A Delsarte–Yudin test of the axes through a Reed–Solomon code of length 8 and dimension 3 over GF(8) as a ground state of 1/(r² + 1) on ℝP⁵⁵

N = 512 undirected axes in ℝ⁵⁶ act as classical particles. Two at an angle θ have the distance r = sin θ. The energy E sums 1/(r² + 1) over all 130816 pairs, and E₀ is its minimum. The candidate is the axes through the values of all polynomials of degree below 3 over GF(8) at 8 fixed points, with each symbol replaced by a vertex of a regular simplex in ℝ⁷ centred at 0 and the whole vector normalized.

Bounds are rounded outwards (lower ones down, upper ones up). Unlike other decimals, differences from a bound (also as percentages) use its printed value.

Words that differ in w places have the inner product 1 − (1/7)w. Any 3 symbols determine a word, so inclusion–exclusion counts its partners as 196 at w = 6, 112 at w = 7, 203 at w = 8. For axes these inner products are squared.

With t = cos²θ, a pair has f(t) = 1/(2 − t). The zonal polynomials of ℝP⁵⁵ are P₁ = (56t − 1)/55, P₂ = (1160t² − 116t + 1)/1045, P₃ = (15872t³ − 3720t² + 180t − 1)/12331, … Decimals are calculated from unrounded values, and then rounded.
t | partners n | f | P₁ | P₂ | P₃
0 | 112 | 1/2 | −1/55 | 1/1045 | −1/12331
1/49 | 399 | 49/97 | 1/385 | −193/228095 | 0.00010210
So E/N = ½ Σ n f = 24983/194. The candidate's structure factors S_k = 1 + Σ n P_k are S₁ = 0, S₂ = 55168/71687, S₃ = 1.0317, so it's a 1-design. Any configuration's S_k are sums of squares, and for h = Σ c_k P_k,
2E/N = 512c₀ − h(1) + Σ n (f − h) + Σ_(k≥1) c_k S_k.
A bound needs h ≤ f and c₁, c₂, … ≥ 0.

Interpolating f at its own 0, 1/49, 1/49 gives Newton coefficients 1/2, 49/194, 2401/18818, and h = 0.50458166 + (77693/301088) P₁ + 0.114941536 P₂. It proves E₀/N ≥ 128.73412, and misses the candidate by (c₂S₂)/2 ≈ 0.0442.

With S₁ = 0 the 511 partners have the mean t = 57/3577, so Jensen's inequality suggests a tangent nearby. At t = 1/63, f = 63/125 and f′ = 3969/15625, so the tangent is h = 63063/125000 + (6237/25000) P₁. The slack f − h = (3969/15625)(t − 1/63)²/(2 − t) is nonnegative on [0, 1). Hence E₀/N ≥ (512c₀ − h(1))/2 = (512 × 63063/125000 − 11781/15625)/2, and
128.77603 ≤ E₀/N ≤ 128.77836.

These bounds differ by 0.00233, which is 1.6% of the 0.143 saved over random positions. Of the slack, 77.3% comes from t = 0 and 22.7% from t = 1/49.